A dilute two-dimensional Bose gas with one repulsive step

Spinless bosons fill the plane, with ħ = mass = 1 and a pair potential v(r) that is 36 up to r = 1 and 0 beyond. We bound the ground-state energy per particle, e, in the thermodynamic limit, at the densities n = 0.0001, n = 5×10⁻¹⁰, n = 5×10⁻¹⁶ and n = 2×10⁻⁵⁰.

Bounds on e are rounded outwards (lower ones down, upper ones up), and the gaps between them come from the printed numbers. Each k² is rounded down.

Solve ∇²f = vf outwards, with I₀(κr) and K₀(κr), κ = √v: κ = 6 gives f′/f = 5.474 at r = 1. Matching ln(r/a) gives the scattering length a = exp(−1/5.474) = 0.8330. Energies marked * are in units of the dilute limit, 2πn/|ln na²|.

Dyson's lemma. If −∇²f + vf = k²f has f > 0 and f′ ≥ 0 up to R, then integrating along rays in the other particles' Voronoi cells gives H ≥ k²X/2, where X counts the particles with a neighbour within R. The others form a packing, so their share is at most 2/(√3 nR²) (Thue), and e ≥ k²(1 − share)/2.

From above, take such an f with f′(b) just above 0, scaled to 1 from b on. Its product over pairs has e = (n/2)∫g(v − ½∇²ln f) (Jackson–Feenberg). The bracket is nonnegative, and as f ≤ 1 the pair distribution obeys g ≤ f²/(1 − h)², with h = n∫(1 − f²). So e ≤ e₂/(1 − h)², where e₂ = (n/2)∫(f′² + vf²).

Quantity | n = 0.0001 | n = 5×10⁻¹⁰ | n = 5×10⁻¹⁶ | n = 2×10⁻⁵⁰
na² | 0.0000694 | 3.47×10⁻¹⁰ | 3.47×10⁻¹⁶ | 1.39×10⁻⁵⁰
R | 150 | 67000 | 6.7×10⁷ | 1.1×10²⁵
k² | 0.0000198 | 4.21×10⁻¹¹ | 2.55×10⁻¹⁷ | 2.89×10⁻⁵²
packed share | 0.513 | 0.5145 | 0.5145 | 0.477
e* ≥ | 0.0734 | 0.0708 | 0.0701 | 0.0690
b | 40 | 20000 | 2×10⁷ | 3×10²⁴
h | 0.06765 | 0.03187 | 0.01878 | 0.00503
e₂* | 1.30742 | 1.10549 | 1.06237 | 1.0196
e* ≤ | 1.5041 | 1.1795 | 1.1035 | 1.0300

Cells (Lieb–Yngvason). In Neumann cells of side ℓ, keep a share η of the kinetic energy, with gap Δ = ηπ²/(2ℓ²), and turn the rest into UX, with U = (1 − η)k²/2. In the constant state |0⟩ of p particles, let q be the chance that a pair is within R, and q₀ ≤ 1 its value without walls. Then ⟨X⟩ ≥ x = p(q/q₀)(1 − (1 − q₀)^(p−1)), and counting pairs gives ⟨X²⟩/⟨X⟩ ≤ w = min(p, p(p − 1)q[2 + (p − 2)(4q₀ + (p − 3)q)]/x). Since X ≥ X|0⟩⟨0|X/⟨X⟩, the cell's energy Eₚ is at least the smaller root of E² − (Δ + Uw)E + ΔUx, and E₁ = 0. If Eₚ ≥ μp − c up to a p at which Eₚ ≥ μp, superadditivity extends that to all p, and e ≥ μ − c/(nℓ²). The tables show a few p, and their x, w and Eₚ* use unrounded inputs.

n = 0.0001: ℓ = 140, R = 46, k² = 0.000285 and η = 0.65 give Δ* = 2.49, U* = 0.760 and q = 0.2504. Take μ* = 0.2164.
p | 2 | 3 | 5
x | 0.5008 | 1.248 | 2.987
w | 2.000 | 3.000 | 5.000
Eₚ* | 0.2524 | 0.5614 | 1.088
Eₚ* − μ*p | −0.1804 | −0.0878 | 0.006
The worst of all p ≤ 5 is p = 1, so e* ≥ 0.2164 − 0.2164/1.96, which certifies 0.105.

n = 5×10⁻¹⁰: ℓ = 66000, R = 21000, k² = 4.82×10⁻¹⁰ and η = 0.5 give Δ* = 3.93, U* = 0.835 and q = 0.2373. Take μ* = 0.2891.
p | 2 | 4 | 6
x | 0.4746 | 2.038 | 3.816
w | 2.000 | 4.000 | 6.000
Eₚ* | 0.2935 | 1.080 | 1.739
Eₚ* − μ*p | −0.2847 | −0.0764 | 0.0044
The worst of all p ≤ 6 is p = 1, so e* ≥ 0.2891 − 0.2891/2.178, which certifies 0.156.

n = 5×10⁻¹⁶: ℓ = 6.3×10⁷, R = 2×10⁷, k² = 3.07×10⁻¹⁶ and η = 0.38 give Δ* = 5.35, U* = 1.08 and q = 0.2364. Take μ* = 0.3853.
p | 2 | 4 | 6
x | 0.4727 | 2.033 | 3.812
w | 2.000 | 4.000 | 6.000
Eₚ* | 0.3829 | 1.424 | 2.314
Eₚ* − μ*p | −0.3877 | −0.1172 | 0.0022
The worst of all p ≤ 6 is p = 2, so e* ≥ 0.3853 − 0.3877/1.9845, which certifies 0.189.

n = 2×10⁻⁵⁰: ℓ = 1.2×10²⁵, R = 2.9×10²⁴, k² = 4.26×10⁻⁵¹ and η = 0.33 give Δ* = 10.3, U* = 1.30 and q = 0.1475. Take μ* = 0.4924.
p | 2 | 3 | 6 | 9
x | 0.2951 | 0.8041 | 3.074 | 5.807
w | 2.000 | 3.000 | 6.000 | 9.000
Eₚ* | 0.3149 | 0.8060 | 2.675 | 4.438
Eₚ* − μ*p | −0.6699 | −0.6712 | −0.2794 | 0.0064
The worst of all p ≤ 9 is p = 3, so e* ≥ 0.4924 − 0.6712/2.88, which certifies 0.259.

Result | n = 0.0001 | n = 5×10⁻¹⁰ | n = 5×10⁻¹⁶ | n = 2×10⁻⁵⁰
e* ≥, cells reoptimized for Temple's Ux(Δ − Uw)/(Δ − Ux) | 0.0806 | 0.122 | 0.159 | 0.232
best gap/upper bound | 93% | 87% | 83% | 75%